Which orbitals give the best lower bound from a few operators: one C–C σ bond and one unpaired electron of the vinoxy radical with its H4–C1–C2–O dihedral at 60°

The vinoxy radical (C₂H₃O, SMILES [CH2]C=O, with its heavy atoms numbered from the left), turned about its C1–C2 bond so that the dihedral H4–C1–C2–O is 60° (from 0°). Bond lengths in Å: C1–C2 1.41. We keep 3 electrons in 3 atom-centred combinations of ROHF/def2-SVP orbitals of the doublet, and freeze the other 20. They are 1 = sp(C1→C2), 2 = sp(C2→C1), 3 = p(C1).

Let a_p and b_p remove an up and a down electron from orbital p, and E_pq = a_p†a_q + b_p†b_q. Then H = Σ h_pq E_pq + ½ Σ (pq|rs) (E_pq E_rs − δ_qr E_ps) is defined by these rounded integrals, with h_pq = h_qp and (pq|rs) = (qp|rs) = (rs|pq). Any others are set to zero. That can drop small repulsion integrals, apart from their mean field, which we add to h. With that and the rounding, this H is only a model of the active space. Energies are in millihartree.
h11 = −1560, h22 = −1428, h33 = −1331, h12 = −599, h13 = 2, h23 = 4
(11|11) = 813, (11|22) = 538, (11|33) = 563, (22|22) = 852, (22|33) = 389, (33|33) = 523
(12|12) = 17, (13|13) = 61, (23|23) = 7
(11|12) = 30, (11|13) = 2, (11|23) = −4, (22|12) = 27, (22|23) = −6, (33|12) = 6, (33|13) = 3, (33|23) = −2
(13|23) = 7

E₀ is the lowest energy of this finite-basis H for 3 electrons with total spin 1/2. ⟨H⟩ is linear in the moments γ_pq = ⟨E_pq⟩ and Γ(pq|rs) = ⟨E_pq E_rs⟩ − δ_qr γ_ps, the spin-free one- and two-electron reduced density matrices (RDMs). As H is real, we can take the state to be real, with γ_pq = γ_qp and Γ(pq|rs) = Γ(rs|pq) = Γ(qp|sr). Minimizing ⟨H⟩ over all values of the moments that meet a chosen set of necessary conditions is a semidefinite program, and gives a lower bound (the variational 2-RDM method, or bootstrap).

Our operators are the excitations E_pq, the triplet excitations M_pq = √6 b_p†a_q, the singlet pairs S_pq = b_q a_p + b_p a_q, the triplet pairs T_pq = √6 a_q a_p, the hole pairs S† and T†, and c_p = √2 a_p and c†. The square roots only clear fractions. Averaging a state over all directions of its spin leaves γ and Γ unchanged, so we always do so, for trial states too. Then γ and Γ determine the averages of our operators' products. Normal ordering gives
⟨E_pq†E_rs⟩ = δ_pr γ_qs + Γ(qp|rs)
⟨M_pq†M_rs⟩ = 3δ_pr γ_qs − Γ(qp|rs) − 2Γ(qs|rp)
⟨S_pq†S_rs⟩ = Γ(pr|qs) + Γ(ps|qr)
⟨T_pq†T_rs⟩ = Γ(pr|qs) − Γ(ps|qr)
For holes, add 2δ_pq w_rs + 2δ_rs w_pq − δ_ps w_rq − δ_rq w_ps to each Γ(pq|rs), where w = δ − γ.

The N-representability conditions that we impose are:
- Sum rules, two for the number of electrons and one for the total spin: R = Σ γ_pp − 3, R_pq = Σ_r Γ(pq|rr) − 2γ_pq and V = Σ Γ(pq|qp) are zero.
- Box bounds: 0 ≤ γ_pp ≤ 2, 0 ≤ Γ(pp|qq) ≤ 4, and any other γ is within ±1 and Γ within ±2.
- ⟨A†A⟩ ≥ 0 for each single operator A above.
- The square O†O has ⟨O†O⟩ ≥ 0 for every real combination O of the operators in a chosen basis, so that their moment matrix ⟨A†B⟩ is positive semidefinite. It has a block for each type of operator, and the constant 1 counts as type E. Complete blocks give the P (S, T), Q (S†, T†) and G (E, M) conditions.

This H is small enough to diagonalize, so we do that first. To make a trial state, we take the main kets of the exact lowest state, and optimize and round their amplitudes. This trial state, which we don't normalize, gives an upper bound. In its kets, pq creates the singlet pair a_p†b_q† + a_q†b_p†, pp creates a_p†b_p†, and a lone p creates a_p†.
ψ = 100|12 3⟩ + 86|11 3⟩ + 86|22 3⟩ + 5|13 2⟩
Its energy is U ≈ −3845.435, and its correlation energy, counted from the determinant of its most occupied natural orbitals, is 10.7. The orbitals hold 1.00, 1.00 and 1.00 electrons. By the gap we mean U minus the lower bound, and by a gain or loss a rise or fall of the lower bound. We also solve with complete blocks beforehand, and use that bound and E₀ to judge our progress and decide when to stop.

We start with an empty basis. The bound is then −4343.

A complete block is the same condition in any orbitals, but a few operators are not, and nor are the box bounds. We add up to 14 operators in these orbitals, and then start again in localized orbitals that span the same space. To set that budget, we made a first run in each set of orbitals, not shown here. Each could go past 13 operators while its gap was still large, but had to stop once it had 25 or more. They added 20 and 14 respectively. We took the smallest number, but at least 13. At each step we look for single operators or small groups that would rule out the current minimizer, and shortlist them, mainly by cheap estimates that use ψ. We try each candidate by solving again, and keep the one that raises the bound most per operator. Those that we show or work through are picked afterwards: the winner, and a sample that favours large gains and violations. Choices are made before rounding, and ties or very near ties are broken arbitrarily. Gains, losses and computed bounds follow from the rounded gaps, so a very small gain or loss shows as zero. Moments, matrix entries, weights and other diagnostics are each rounded from unrounded values, so they can disagree in the last digits, or show as zero when small. Numbers are computed in floating point unless they are called proved. Proved bounds are rounded outwards, and the windows between them come from the printed numbers, as do percentages. By the minimizer we mean the optimal moments, taken near their analytic centre if they aren't unique.

The dual solution is a certificate: it writes ⟨H⟩ as the bound plus nonnegative terms, such as weighted squares. A term's slack is its value in ψ, so the slacks add up to the gap and show where the bound, or ψ, falls short. In a tight certificate, an operator's square can therefore have a large weight only if the operator nearly annihilates ψ. A certificate's split into squares isn't unique, so squares that we quote in different places can come from different splits. In tables, O combines the new operators, and perhaps some already in the basis, so that its square has a negative average at the minimizer.

Step 1. The gap is 498. We try 22 candidates, and show 9.
Terms with most slack, taking at most one from each block: 61(2 + Γ(13|13)) has 122; 45(2 − Γ(12|33)) has 45.
The off-diagonal moments that lower the minimizer's energy most, relative to ψ, are Γ(11|12) = −2 (0.50 in ψ; coefficient 60 in ⟨H⟩, counting every term with this moment), Γ(13|13) = −2 (0.00 in ψ; coefficient 61 in ⟨H⟩) and Γ(12|12) = −2 (0.44 in ψ; coefficient 17 in ⟨H⟩).
add | O | ⟨O†O⟩ | in ψ | gain
E13, E31 | E13 + E31 | −4.0 | 0.92 | 98
M11, M12 | M12 − 0.9 M11 | −13 | <0.1 | 15
M13, M32 | M32 − 0.8 M13 | −8.3 | 2.4 | 27
M32, M33 | M32 − 0.8 M33 | −12 | 3.4 | 12
S11, S22 | S11 + S22 | −8.0 | 3.5 | 34
S11, S22, S33 | S11 + S22 + S33 | −24 | 3.5 | 170
S11, S33 | S11 + S33 | −8.0 | 0.87 | 122
S11†, S12†, S22†, S33† | S11† + 0.9 S33† + 0.7 S12† + 0.6 S22† | −28 | 0.6 | 292
S11†, S22† | S11† + S22† | −8.0 | 3.5 | 34
We keep S11†, S12†, S22† and S33†. The operator S12† + S22† puts an electron into the bonding combination of sp(C1→C2) and sp(C2→C1), φ1 + φ2 (where φ_p is orbital p), which already holds 1.99 electrons. So its square averages to only 0.016 in ψ, against 1.1 for S12† alone. The new certificate has S12† in the square of S11† + 0.88 S22† + 0.71 S12† + 0.29 S33†, with weight 17, and its cross terms with S12† supply 48 of the coefficient 60 of Γ(11|12) in ⟨H⟩.

Step 2. The gap is 206.1. We try 22 candidates, and show 10.
Terms with most slack: the square of S22† + 0.24 S33† + 0.23 S12† + 0.23 S11† with weight 57 has 46; the square of S13† with weight 53 has 24; 14(2 + Γ(13|32)) has 21.
(a) The minimizer has Γ(23|33) = −2 (0.00 in ψ; coefficient −4 in ⟨H⟩), γ23 = 1 (0.00 in ψ; coefficient 8 in ⟨H⟩), γ22 = 1.00, γ33 = 1.11, Γ(22|33) = 1.09, Γ(23|32) = 0.77 and Γ(33|33) = 0.24. For O = M32 − 0.9 M33,
⟨O†O⟩ = [3γ22 − 2Γ(22|33) − Γ(23|32)] + 0.81[3γ33 − 3Γ(33|33)] − 1.8[3γ23 − 3Γ(23|33)] = 0.05 + 2.11 − 16.20 = −14.04, against 3.9 in ψ.
Adding M32 and M33 would constrain γ23 and Γ(23|33), whose box-bound terms have slack 5 + 5 = 10. They gain 11.1.
(b) The minimizer has Γ(13|32) = −2 (−0.50 in ψ; coefficient 14 in ⟨H⟩), Γ(12|33) = 0.39 (0.99 in ψ; coefficient 12 in ⟨H⟩), γ11 = 0.89, γ12 = 1, Γ(11|33) = 0.89 and Γ(13|31) = −0.88. For O = M32 − 0.8 M31,
⟨O†O⟩ = [3γ22 − 2Γ(22|33) − Γ(23|32)] + 0.64[3γ11 − 2Γ(11|33) − Γ(13|31)] − 1.6[3γ12 − 2Γ(12|33) − Γ(13|32)] = 0.05 + 1.13 − 6.75 = −5.57, against 0.06 in ψ.
Adding M31 and M32 would constrain Γ(13|32) and γ12, whose box-bound terms have slack 21 + 10 = 31. They gain 32.4.
(c) The minimizer has Γ(12|22) = 0.94 (0.50 in ψ; coefficient 54 in ⟨H⟩), Γ(22|22) = 0 (0.44 in ψ), Γ(11|22) = 0.90 and Γ(12|21) = −0.01. For O = S22 − 0.8 S12,
⟨O†O⟩ = 2Γ(22|22) + 0.64[Γ(11|22) + Γ(12|21)] − 3.2Γ(12|22) = 0.00 + 0.57 − 3.01 = −2.44, against 0.01 in ψ.
Adding S12 and S22 gains 57.6.
Gains from other candidates: E13 and E23 → 16.4; M21, M23 and M33 → 32.3; M22 and M32 → 12.9; S13† → 10.0; S23† → 16.5; T13 and T23 → 17.3; T12† and T23† → 10.0.
We keep S12 and S22. The operator S12 − S22 takes an electron from the antibonding combination of sp(C1→C2) and sp(C2→C1), φ1 − φ2, which holds only 0.009 electrons. So its square averages to only 0.016 in ψ, against 1.1 for S12 alone. The new certificate has S12 in the square of S22 − 0.55 S12, with weight 60.

Step 3. The gap is 148.5. We try 22 candidates, and show 8.
Slack in each block or other part of the certificate, leaving out any that rounds to zero: box bounds 84, single operators 31, S 7, S† 27.
Terms with most slack: the square of S22† + 0.85 S11† + 0.76 S12† + 0.42 S33† with weight 31 has 27; 14(2 + Γ(13|32)) has 21.
(a) The minimizer has Γ(23|33) = −2 (0.00 in ψ; coefficient −4 in ⟨H⟩), γ23 = 1 (0.00 in ψ; coefficient 8 in ⟨H⟩), γ22 = 0.99, γ33 = 1.13, Γ(22|33) = 0.84, Γ(23|32) = −0.38 and Γ(33|33) = 0.52. For O = M32 − M33,
⟨O†O⟩ = [3γ22 − 2Γ(22|33) − Γ(23|32)] + [3γ33 − 3Γ(33|33)] − 2[3γ23 − 3Γ(23|33)] = 1.67 + 1.83 − 18.00 = −14.50, against 4.5 in ψ.
Adding M32 and M33 would constrain γ23 and Γ(23|33), whose box-bound terms have slack 5 + 5 = 10. They gain 9.7.
(b) For O = S23† + S33†,
⟨O†O⟩ = [2 − γ22 − γ33 + Γ(22|33) + Γ(23|32)] + [4 − 4γ33 + 2Γ(33|33)] + 2[2Γ(23|33) − 2γ23] = 0.34 + 0.52 − 12.00 = −11.14, against 0.5 in ψ.
Adding S23† would constrain Γ(22|23), γ13, γ23, Γ(23|33) and Γ(13|22), whose box-bound terms have slack 11 + 8 + 5 + 5 + 4 = 33. It gains 18.5.
(c) The minimizer has Γ(13|32) = −2 (−0.50 in ψ; coefficient 14 in ⟨H⟩) and Γ(13|31) = −0.88. For O = E13 + 0.9 E23,
⟨O†O⟩ = [γ33 + Γ(13|31)] + 0.81[γ33 + Γ(23|32)] + 1.8Γ(13|32) = 0.25 + 0.61 − 3.60 = −2.74, against 0.01 in ψ.
Adding E13 and E23 would constrain Γ(13|32), whose box-bound term has slack 21. They gain 21.5.
Gains from other candidates: E22 and E23 → 10.8; M21 and M33 → 17.3; S13 → 0.0; S23 → 14.0; T13 and T23 → 20.8.
We keep S23†, which puts a singlet pair into sp(C2→C1) and p(C1). The new certificate has S23† in the square of S23† − 0.95 S12† − 0.48 S22† + 0.48 S33†, with weight 2.1, and its cross terms with S23† supply −4.0 of the coefficient −12 of Γ(22|23) in ⟨H⟩.

Step 4. The gap is 130.0. We try 22 candidates, and show 6.
Off the diagonal, the energy is lowered most by Γ(13|31) = −0.89 (−0.54 in ψ; coefficient 61 in ⟨H⟩), Γ(13|32) = −2 (−0.50 in ψ; coefficient 14 in ⟨H⟩), Γ(13|13) = −0.24 (0.00 in ψ; coefficient 61 in ⟨H⟩) and Γ(13|33) = −2 (0.00 in ψ; coefficient 6 in ⟨H⟩).
add | O | ⟨O†O⟩ | in ψ | gain
E13, E23 | E13 + 0.9 E23 | −2.8 | 0.01 | 21.6
M21, M33 | M21 − 0.7 M33 | −3.3 | 2.8 | 17.0
S23 | S22 − S23 | −2.1 | 1.4 | 6.4
S13† | S13† + 0.9 S23† | −3.4 | 0.01 | 33.1
T12†, T13†, T23† | T12† + 0.9 T23† + 0.4 T13† | −13 | 0.4 | 13.3
T12†, T23† | T12† + T23† | −12 | 1.5 | 12.1
We keep S13†, which puts a singlet pair into sp(C1→C2) and p(C1).

Steps 5 to 9, showing only what we keep:
step | gap | add | O | ⟨O†O⟩ | in ψ | gain
5 | 96.9 | T13†, T23† | T23† + 0.8 T13† | −1.1 | 0.06 | 56.0
6 | 40.9 | T12† | T12† + 0.9 T23† | −7.7 | 1.2 | 21.0
7 | 19.94 | S33 | S33 + 0.9 S22 − 0.8 S12 | −1.5 | <0.01 | 7.02
8 | 12.92 | S13 | S33 + 0.7 S13 | −0.79 | 0.22 | 4.37
9 | 8.55 | S11 | S11 − S22 + 0.4 S13 | −0.069 | 0.073 | 0.75

With 14 operators added, the bound is −3853.24 and the gap is 7.80.

For a proof in whole numbers, we take the conditions that we chose, and leave out operators or split blocks wherever that loses little. We then search for whole numbers near their sum-of-squares certificate for 4⟨H⟩, by lattice reduction and simulated annealing, having found nothing good enough for 2⟨H⟩. Each Gram matrix Z below is given by its lower triangle. It is positive semidefinite, since in Gaussian elimination every pivot is positive, and so Σ Z_AB ⟨A†B⟩ ≥ 0.

S22: 357
S11: −190 183
S12: −130 3 101
S33: 13 12 −20 12
S13: −15 14 0 0 4
Pivots: 357, 82, 0.16, 7.2, 0.58

S12†: 944
S22†: 653 610
S13†: 4 15 580
S11†: 526 207 −10 449
S23†: 0 0 495 0 424
S33†: 34 −6 6 49 8 17
Pivots: 944, 158, 579, 0.49, 0.82, 7.9

T23†: 496
T12†: 0 456
T13†: 467 4 440
Pivots: 496, 456, 0.27

Single squares, with |O|² = O†O: 621|T12|²
Sum rules: 390 R + 311 R11 − 1876 R12 − 281 R22 − 48 R23 + 917 R33 + 50 V
Subtract the averages of all these from 4⟨H⟩. For example, these coefficients of 4⟨H⟩ split as follows:
γ12: −4792 = −5706 (S†) − 2802 (T†) + 3752 (sum rules) − 36 (remainder)
Γ(11|12): 240 = 12 (S) + 2104 (S†) − 1876 (sum rules)
Γ(12|22): 216 = −520 (S) + 2612 (S†) − 1876 (sum rules)
Γ(12|33): 48 = 990 (S†) + 934 (T†) − 1876 (sum rules)
Γ(13|31): 244 = 4 (S) + 580 (S†) − 440 (T†) + 100 (sum rules)
The remainder is −15382 − 36γ12 + Γ(11|11) + Γ(22|22) + 21Γ(33|33), which by the box bounds is at least −15418.
So E₀ ≥ −15418/4. The computed bound was −3853.24, so this shorter proof gives up 1.26.

With the trial state, we have proved −3854.50 ≤ E₀ ≤ −3845.43, a window of 9.07, or 85% of ψ's correlation energy. Our earlier diagonalization gave E₀ ≈ −3845.50, so the lower bound is off by 9.00 and the upper by 0.07.

Now take localized orbitals. In terms of the first set of orbitals χ, they are:
1 = σ(C1–C2) ≈ 0.71χ1 + 0.71χ2
2 = p(C1) ≈ χ3
3 = σ*(C1–C2) ≈ 0.71χ1 − 0.71χ2
The integrals are rounded afresh, so E₀ may change a little:
h11 = −2093, h22 = −1330, h33 = −895, h12 = 3, h13 = −65, h23 = −5
(11|11) = 759, (11|22) = 482, (11|33) = 668, (22|22) = 523, (22|33) = 469, (33|33) = 646
(12|12) = 41, (13|13) = 147, (23|23) = 27
(11|12) = −3, (11|13) = −8, (11|23) = 2, (22|13) = 87, (22|23) = 4, (33|13) = −11, (33|23) = 3
(12|23) = 27

As before, we first diagonalize H, solve with complete blocks, and make a trial state:
ψ = 200|11 2⟩ − 13|33 2⟩ + 6|23 1⟩ + 3|13 2⟩
Its energy is U ≈ −3844.664, and its correlation energy, counted from its first ket, is 10.7. The orbitals hold 1.99, 1.00 and 0.01 electrons.

With the same starting basis, the bound is −5062.

Step 1. The gap is 1217. We try 22 candidates, and show 10.
Terms with most slack: 141(2 + Γ(13|22)) has 282; 147(2 + Γ(13|13)) has 275; 55(2 − Γ(13|33)) has 110.
(a) The minimizer has Γ(11|12) = 2 (0.00 in ψ; coefficient −6 in ⟨H⟩), γ12 = −1 (0.00 in ψ; coefficient 6 in ⟨H⟩), γ11 = 2, γ22 = 1, Γ(11|11) = 2, Γ(11|22) = 2 and Γ(12|21) = −1. For O = M11 + M12,
⟨O†O⟩ = [3γ11 − 3Γ(11|11)] + [3γ22 − 2Γ(11|22) − Γ(12|21)] + 2[3γ12 − 3Γ(11|12)] = 0.00 + 0.00 − 18.00 = −18.00, against less than 0.1 in ψ.
Adding M11 and M12 would constrain Γ(11|12) and γ12, whose box-bound terms have slack 8 + 2 = 10. They gain 18. The new minimizer satisfies this square mainly by moving Γ(11|12) from 2 to 0.
(b) The minimizer has Γ(11|12) = 2 (0.00 in ψ; coefficient −6 in ⟨H⟩) and Γ(11|13) = 2 (0.00 in ψ; coefficient −16 in ⟨H⟩). For A = M12, B = M11 and C = M13,
⟨A†A⟩ = 3γ22 − 2Γ(11|22) − Γ(12|21) = 0
⟨A†B⟩ = 3γ12 − 3Γ(11|12) = −9, ⟨B†B⟩ = 3γ11 − 3Γ(11|11) = 0
⟨A†C⟩ = 3γ23 − 2Γ(11|23) − Γ(12|31) = −7, ⟨B†C⟩ = 3γ13 − 3Γ(11|13) = −3, ⟨C†C⟩ = 3γ33 − 2Γ(11|33) − Γ(13|31) = 0
So O = A + 0.9B + 0.7C has ⟨O†O⟩ = −30, against less than 0.1 in ψ.
Adding M11, M12 and M13 would constrain Γ(11|13), γ13, Γ(11|12), Γ(11|23) and γ12, whose box-bound terms have slack 98 + 64 + 8 + 3 + 2 = 175. They gain 183.
Gains from other candidates: E31 and E33 → 170; M21 and M23 → 476; S11 and S33 → 282; S12 and S23 → 214; S11† and S13† → 162; S11† and S33† → 281; S12† and S23† → 364; T12† and T23† → 157.
We keep M21 and M23.

Step 2. The gap is 741. We try 22 candidates.
Terms with most slack: 147(2 + Γ(13|13)) has 275; 82(2 + Γ(13|22)) has 164; 54(2 + Γ(12|32)) has 108.
Off the diagonal, the energy is lowered most by Γ(13|22) = −2 (0.00 in ψ; coefficient 174 in ⟨H⟩), Γ(13|13) = −2 (−0.13 in ψ; coefficient 147 in ⟨H⟩) and Γ(12|32) = −2 (0.00 in ψ; coefficient 54 in ⟨H⟩).
As a check, we then solve for each operator not yet in block M, with these gains: M11 → 12; M12 → 189; M13 → 3; M22 → 4; M31 → 0; M32 → 105; M33 → 2.
The best of these is also the best of our candidates. We keep M12, which moves an electron from p(C1) to σ(C1–C2) and flips its spin. Since M12 puts an electron into the nearly full σ(C1–C2), it nearly annihilates ψ, and its square averages to only 0.013 there. The new certificate has M12 in the square of M12 − 0.05 M23 − 0.04 M21, with weight 179, and its cross terms with M12 supply all of the coefficient 54 of Γ(12|32) in ⟨H⟩.

Step 3. The gap is 552. We try 22 candidates, and show 7.
Off the diagonal, the energy is lowered most by Γ(13|22) = −2 (0.00 in ψ; coefficient 174 in ⟨H⟩), Γ(13|13) = −2 (−0.13 in ψ; coefficient 147 in ⟨H⟩) and Γ(23|23) = −2 (0.00 in ψ; coefficient 27 in ⟨H⟩).
add | O | ⟨O†O⟩ | in ψ | gain
E13, E31 | E13 + 0.6 E31 | −1.7 | 0.57 | 259
M11 | M11 + M12 | −18 | <0.1 | 18
M13 | M12 + M13 | −14 | <0.1 | 6
M32 | M23 − 0.8 M32 | −7.7 | 1.9 | 129
S11, S33 | S33 + 0.6 S11 | −3.4 | 1.1 | 264
S11†, S33† | S11† + 0.6 S33† | −3.4 | 1.1 | 271
T12†, T13† | T12† − T13† | −10 | <0.1 | 2
We keep S11† and S33†. To see why S11† and S33† go together, note that S11†|33 2⟩ = S33†|11 2⟩. These kets have amplitudes −13 and 200 in ψ, so they cancel in S11† + 0.065 S33†. Its square averages to 0 in ψ, against 0.017 for S11† alone. The new certificate has S33† in the square of S11† + 0.12 S33†, with weight 301, and its cross terms with S33† supply all of the coefficient 147 of Γ(13|13) in ⟨H⟩.

Steps 4 to 10, showing only what we keep:
step | gap | add | O | ⟨O†O⟩ | in ψ | gain
4 | 281.4 | S13† | S13† − 0.7 S33† | −5.6 | 1.9 | 163.5
5 | 117.9 | S22† | S22† + 0.6 S33† | −3.3 | 1.4 | 61.0
6 | 56.9 | S12† | S11† − S12† | −12 | <0.1 | 20.0
7 | 36.9 | M13, M22 | M22 − M23 + 0.8 M13 | −12 | 3.2 | 11.4
8 | 25.52 | M33 | M13 + M33 | −1.4 | 0.03 | 13.37
9 | 12.15 | M31 | M13 − 0.1 M22 − 0.1 M31 | −0.061 | 0.023 | 10.34
10 | 1.805 | S22, S33 | S22 + S33 | −0.36 | 0.017 | 1.163

With 14 operators added, the bound is −3845.306 and the gap is 0.642.

The sum-of-squares certificate for the conditions that we chose, rounded to rational numbers and verified in exact arithmetic, proves E₀ ≥ −3845.307. These are some of its main squares:
weight | operator | slack
369 | M13 + 0.08 M33 − 0.06 M31 − 0.04 M22 + … | 0.13
273 | S13† − 0.15 S11† + 0.05 S22† + … | 0.001
18 | S12† − 0.33 S11† − 0.04 S33† | 0.13
Note that M13|33 2⟩ = −M31|11 2⟩. These kets have amplitudes −13 and 200 in ψ, so they cancel in M13 − 0.065 M31. Its square averages to 0.0027 in ψ, against 0.028 for M13 alone.

With the trial state, we have proved −3845.307 ≤ E₀ ≤ −3844.663, a window of 0.644, or 6.0% of ψ's correlation energy. Our earlier diagonalization gave E₀ ≈ −3844.674, so the lower bound is off by 0.633 and the upper by 0.011.

Each set of orbitals has its own trial state, and complete blocks would leave them gaps of 0.536 and 0.479. So to compare them, we give how far each gap is above that:
operators added, at most | atom-centred orbitals | localized orbitals
0 | 497 | 1217
3 | 497 | 552
6 | 148.0 | 117.4
8 | 96.4 | 36.4
11 | 19.40 | 11.67
14 | 7.26 | 0.163